From DQG towards DQG+T1+T2, one inequality at a time: the vinylidene radical anion (H₂CC⁻) with C1–C2 at 2.3 Å, (7e, 6o)

The model geometry is planar C2v, with these bond lengths in Å: C1–C2 1.34; C1–H1, C1–H2 1.12. Angle: H1–C1–H2 111°. From there C1–C2 is set to 2.3 Å, the pieces moving rigidly. H is the Coulomb Hamiltonian of 7 electrons in the 6 natural orbitals of a ²B₂ CASSCF/cc-pVDZ solution, with 4 inner orbitals (3 a₁, 1 b₂) kept full. This finite model is defined by its integrals in double precision, and its lower bounds say nothing about the continuum.

Orbitals (C2v labels; main atomic weights):
1 (a₁): C2 2s
2 (a₁): σ(C1–C2); C1 2p 44%, C2 2p 32%
3 (b₁): π(C1–C2); C1 2p 54%, C2 2p 44%
4 (b₂): C2 2p
5 (b₁): π*(C1–C2); C2 2p 54%, C1 2p 45%
6 (a₁): σ*(C1–C2); C2 2p 64%, C1 2p 18%

The determinant Φ with occupations |222100⟩ and unpaired spins up lies at −76.4925 hartree. E is H's lowest doublet eigenvalue, in millihartree (mEh) from there, and −E will be called the correlation energy. Starting from the DQG lower bound, how much does each short violated inequality of type T1 or T2 buy?

Energy bounds are rounded outwards (lower ones down, upper ones up). The gaps and percentages that follow come from the printed numbers.

⟨H⟩ is linear in the one- and two-electron density matrices (the moments), so its minimum under conditions that every state obeys is a lower bound, here certified in interval arithmetic. The minimizing moments are called the optimum. With annihilators a, occupations n = a†a and their total N, ⟨B†B⟩ ≥ 0 for any linear combination B of monomials aa (D), a†a† (Q) or a†a (G). For aaa (T1) or a†aa (T2), the three-electron terms cancel in ⟨B†B + BB†⟩ ≥ 0. With S_z = S = 1/2, the sum rules are ⟨X(N↑ − 4)⟩ = ⟨X(N↓ − 3)⟩ = ⟨XS₊⟩ = 0 for X = 1 or a†a.

Full CI (49 ²B₂ functions) gives a state Ψ with the leading weights |222100⟩ 0.594, |220120⟩ 0.172, |221110⟩ 0.135, |211111⟩ 0.038, |202102⟩ 0.022, |200122⟩ 0.012 and occupations 1.992, 1.864, 1.442, 1.000, 0.561, 0.142. With such a weight, Φ may lie well above the Hartree–Fock determinant, which would make relative gaps look smaller. Ψ proves E ≤ −166.811 and is numerically exact, so a lower bound's gap to that is its own slack. DQG gives E ≥ −179.17, a gap of 7.4% of the correlation energy, and DQG+T1+T2 gives E ≥ −168.126 (0.79%, in 1.6 s). Each step below finds a few monomials that expose a violation in the last optimum, imposes the condition on all their combinations (a small block of its matrix), and minimizes again. Progress is given as a share of the way from DQG to DQG+T1+T2. Moments are uncertified, and those of the DQG optimum include the occupations 1.979, 1.849, 1.474, 1.000, 0.532, 0.166.

Step 1. The optimum violates T2 on orbitals 2 [σ(C1–C2)], 3 [π(C1–C2)], 5 [π*(C1–C2)] and 6 [σ*(C1–C2)]. Take B₁ = a†₂↑a₆↑a₃↓ and B₂ = a†₂↑a₅↑a₂↓ (braces are anticommutators).
rounded mean of | Ψ | DQG
{B₁†, B₁} = (1−n₂↑)n₃↓n₆↑ + n₂↑(1−n₃↓)(1−n₆↑) = n₂↑ − n₂↑n₃↓ − n₂↑n₆↑ + n₃↓n₆↑ | 0.309 | 0.306
{B₂†, B₂} = (1−n₂↑)n₂↓n₅↑ + n₂↑(1−n₂↓)(1−n₅↑) | 0.027 | 0.000
{B₁†, B₂} = [(1−n₂↑) + n₂↑]a†₃↓a†₆↑a₅↑a₂↓ = a†₃↓a†₆↑a₅↑a₂↓ | −0.076 | −0.059
In the last column B₂ has a mean square of about zero, which by Cauchy–Schwarz leaves no room for such a cross term. For B = B₁ + 4B₂, ⟨B†B + BB†⟩ = 0.306 + 16×0.000 − 8×0.059 = −0.166, against 0.133 in Ψ. Then E ≥ −179.04, up by 0.13, and 1.2% of the way.

Step 2. The optimum violates T1 on orbitals 2 [σ(C1–C2)], 4 [C2 2p] and 6 [σ*(C1–C2)]. Take B₁ = a₄↓a₂↓a₂↑ and B₂ = a₆↓a₄↑a₂↓.
rounded mean of | Ψ | after step 1
{B₁†, B₁} = n₂↑n₂↓n₄↓ + (1−n₂↑)(1−n₂↓)(1−n₄↓) = 1 − n₂↑ − n₂↓ − n₄↓ + n₂↑n₂↓ + n₂↑n₄↓ + n₂↓n₄↓ | 0.127 | 0.126
{B₂†, B₂} = n₂↓n₄↑n₆↓ + (1−n₂↓)(1−n₄↑)(1−n₆↓) | 0.024 | 0.011
{B₁†, B₂} = −[n₂↓ + (1−n₂↓)]a†₂↑a†₄↓a₆↓a₄↑ = −a†₂↑a†₄↓a₆↓a₄↑ | −0.050 | −0.049
In the last column the cross term's size exceeds the Cauchy–Schwarz limit √(0.126×0.011) = 0.037. For B = B₁ + 2B₂, ⟨B†B + BB†⟩ = 0.126 + 4×0.011 − 4×0.049 = −0.026, against 0.023 in Ψ. Then E ≥ −178.94, up by 0.10, and 2.1% of the way.

Step 3. The optimum violates T2 on orbitals 2 [σ(C1–C2)], 3 [π(C1–C2)] and 6 [σ*(C1–C2)]. Take B₁ = a†₃↓a₆↑a₂↓ and B₂ = a†₃↑a₆↑a₂↑.
rounded mean of | Ψ | after step 2
{B₁†, B₁} = n₂↓(1−n₃↓)n₆↑ + (1−n₂↓)n₃↓(1−n₆↑) = n₃↓ − n₂↓n₃↓ + n₂↓n₆↑ − n₃↓n₆↑ | 0.022 | 0.030
{B₂†, B₂} = n₂↑(1−n₃↑)n₆↑ + (1−n₂↑)n₃↑(1−n₆↑) | 0.023 | 0.005
{B₁†, B₂} = −[n₆↑ + (1−n₆↑)]a†₂↓a†₃↑a₃↓a₂↑ = −a†₂↓a†₃↑a₃↓a₂↑ | 0.019 | 0.021
In the last column the cross term's size exceeds the Cauchy–Schwarz limit √(0.030×0.005) = 0.012. For B = B₁ − 2B₂, ⟨B†B + BB†⟩ = 0.030 + 4×0.005 − 4×0.021 = −0.034, against 0.038 in Ψ. Then E ≥ −178.83, up by 0.11, and 3.1% of the way.

Step 4. The optimum violates T1 on orbitals 2 [σ(C1–C2)], 3 [π(C1–C2)] and 5 [π*(C1–C2)]. Take B₁ = a₃↓a₃↑a₂↓, B₂ = a₅↓a₅↑a₂↓ and B₃ = a₅↑a₃↓a₂↓.
rounded mean of | Ψ | after step 3
{B₁†, B₁} = n₂↓n₃↑n₃↓ + (1−n₂↓)(1−n₃↑)(1−n₃↓) = 1 − n₂↓ − n₃↑ − n₃↓ + n₂↓n₃↑ + n₂↓n₃↓ + n₃↑n₃↓ | 0.616 | 0.634
{B₂†, B₂} = n₂↓n₅↑n₅↓ + (1−n₂↓)(1−n₅↑)(1−n₅↓) | 0.204 | 0.189
{B₃†, B₃} = n₂↓n₃↓n₅↑ + (1−n₂↓)(1−n₃↓)(1−n₅↑) | 0.028 | 0.024
{B₁†, B₂} = [n₂↓ + (1−n₂↓)]a†₃↑a†₃↓a₅↓a₅↑ = a†₃↑a†₃↓a₅↓a₅↑ | −0.343 | −0.335
{B₁†, B₃} = −[n₂↓n₃↓ − (1−n₂↓)(1−n₃↓)]a†₃↑a₅↑ = (1 − n₂↓ − n₃↓)a†₃↑a₅↑ | 0.118 | 0.120
{B₂†, B₃} = −[n₂↓n₅↑ − (1−n₂↓)(1−n₅↑)]a†₅↓a₃↓ = (1 − n₂↓ − n₅↑)a†₅↓a₃↓ | −0.059 | −0.041
For B = B₁ + B₂ − 2B₃, the last column gives ⟨B†B + BB†⟩ = 0.634 + 0.189 + 4×0.024 − 2×0.335 − 4×0.120 + 4×0.041 = −0.067, against 0.010 in Ψ. Then E ≥ −178.58, up by 0.25, and 5.3% of the way.

Step 5. The optimum violates T2 on orbitals 3 [π(C1–C2)], 5 [π*(C1–C2)] and 6 [σ*(C1–C2)]. Take B₁ = a†₆↑a₅↓a₅↑ and B₂ = a†₆↑a₅↓a₃↑.
rounded mean of | Ψ | after step 4
{B₁†, B₁} = n₅↑n₅↓(1−n₆↑) + (1−n₅↑)(1−n₅↓)n₆↑ = n₆↑ + n₅↑n₅↓ − n₅↑n₆↑ − n₅↓n₆↑ | 0.210 | 0.194
{B₂†, B₂} = n₃↑n₅↓(1−n₆↑) + (1−n₃↑)(1−n₅↓)n₆↑ | 0.023 | 0.019
{B₁†, B₂} = [n₅↓(1−n₆↑) − (1−n₅↓)n₆↑]a†₅↑a₃↑ = (n₅↓ − n₆↑)a†₅↑a₃↑ | −0.054 | −0.071
In the last column the cross term's size exceeds the Cauchy–Schwarz limit √(0.194×0.019) = 0.061. For B = B₁ + 3B₂, ⟨B†B + BB†⟩ = 0.194 + 9×0.019 − 6×0.071 = −0.061, against 0.093 in Ψ. Then E ≥ −178.53, up by 0.05, and 5.8% of the way.

Step 6. The optimum violates T2 on orbitals 2 [σ(C1–C2)], 3 [π(C1–C2)], 5 [π*(C1–C2)] and 6 [σ*(C1–C2)]. Take B₁ = a†₃↑a₂↓a₂↑ and B₂ = a†₅↓a₆↓a₂↓.
rounded mean of | Ψ | after step 5
{B₁†, B₁} = n₂↑n₂↓(1−n₃↑) + (1−n₂↑)(1−n₂↓)n₃↑ = n₃↑ + n₂↑n₂↓ − n₂↑n₃↑ − n₂↓n₃↑ | 0.227 | 0.224
{B₂†, B₂} = n₂↓(1−n₅↓)n₆↓ + (1−n₂↓)n₅↓(1−n₆↓) | 0.024 | 0.005
{B₁†, B₂} = −[n₂↓ + (1−n₂↓)]a†₂↑a†₅↓a₆↓a₃↑ = −a†₂↑a†₅↓a₆↓a₃↑ | 0.059 | 0.049
In the last column the cross term's size exceeds the Cauchy–Schwarz limit √(0.224×0.005) = 0.033. For B = B₁ − 4B₂, ⟨B†B + BB†⟩ = 0.224 + 16×0.005 − 8×0.049 = −0.088, against 0.139 in Ψ. Then E ≥ −178.44, up by 0.09, and 6.6% of the way.

Step 7. The optimum violates T2 on orbitals 2 [σ(C1–C2)], 3 [π(C1–C2)], 4 [C2 2p] and 5 [π*(C1–C2)]. Take B₁ = a†₃↑a₅↓a₄↓, B₂ = a†₃↑a₄↓a₃↓ and B₃ = a†₂↑a₄↓a₂↓.
rounded mean of | Ψ | after step 6
{B₁†, B₁} = (1−n₃↑)n₄↓n₅↓ + n₃↑(1−n₄↓)(1−n₅↓) = n₃↑ − n₃↑n₄↓ − n₃↑n₅↓ + n₄↓n₅↓ | 0.635 | 0.657
{B₂†, B₂} = (1−n₃↑)n₃↓n₄↓ + n₃↑(1−n₃↓)(1−n₄↓) | 0.042 | 0.044
{B₃†, B₃} = (1−n₂↑)n₂↓n₄↓ + n₂↑(1−n₂↓)(1−n₄↓) | 0.020 | 0.015
{B₁†, B₂} = −[(1−n₃↑)n₄↓ − n₃↑(1−n₄↓)]a†₅↓a₃↓ = (n₃↑ − n₄↓)a†₅↓a₃↓ | 0.120 | 0.145
{B₁†, B₃} = −[n₄↓ + (1−n₄↓)]a†₂↑a†₅↓a₃↑a₂↓ = −a†₂↑a†₅↓a₃↑a₂↓ | 0.000 | 0.007
{B₂†, B₃} = [n₄↓ + (1−n₄↓)]a†₂↑a†₃↓a₃↑a₂↓ = a†₂↑a†₃↓a₃↑a₂↓ | −0.019 | −0.021
For B = B₁ − 3B₂ − 3B₃, the last column gives ⟨B†B + BB†⟩ = 0.657 + 9×0.044 + 9×0.015 − 6×0.145 − 6×0.007 − 18×0.021 = −0.102, against 0.131 in Ψ. Then E ≥ −178.23, up by 0.21, and 8.5% of the way.

Step 8. The optimum violates T2 on orbitals 4 [C2 2p] and 5 [π*(C1–C2)]. For B = a†₅↓a₄↓a₄↑, {B†, B} = n₄↑n₄↓(1−n₅↓) + (1−n₄↑)(1−n₄↓)n₅↓ = n₅↓ + n₄↑n₄↓ − n₄↑n₅↓ − n₄↓n₅↓ has the rounded mean 0.000 in Ψ, but −0.005 in that optimum. Then E ≥ −178.19, up by 0.04, and 8.9% of the way.

Some later steps, taken in the same way:
step | type | the block's lowest eigenvalue | E ≥ | of the way | gap over −E
10 | T1 | −0.0036 | −178.11 | 9.6% | 6.8%
15 | T1 | −0.0036 | −177.99 | 11% | 6.7%
20 | T1 | −0.0049 | −177.79 | 12% | 6.6%
30 | T1 | −0.0026 | −177.40 | 16% | 6.3%
40 | T1 | −0.0047 | −177.11 | 19% | 6.2%

At step 10, withdrawing the block of step 1, 2, 3, 4, 5, 6, 7 or 8 would cost under 0.01, 0.04, 0.03, 0.59, 0.06, 0.16, 0.26 or 0.03 mEh. After step 40, the whole matrices still have an eigenvalue of −0.012 in T1 and −0.019 in T2.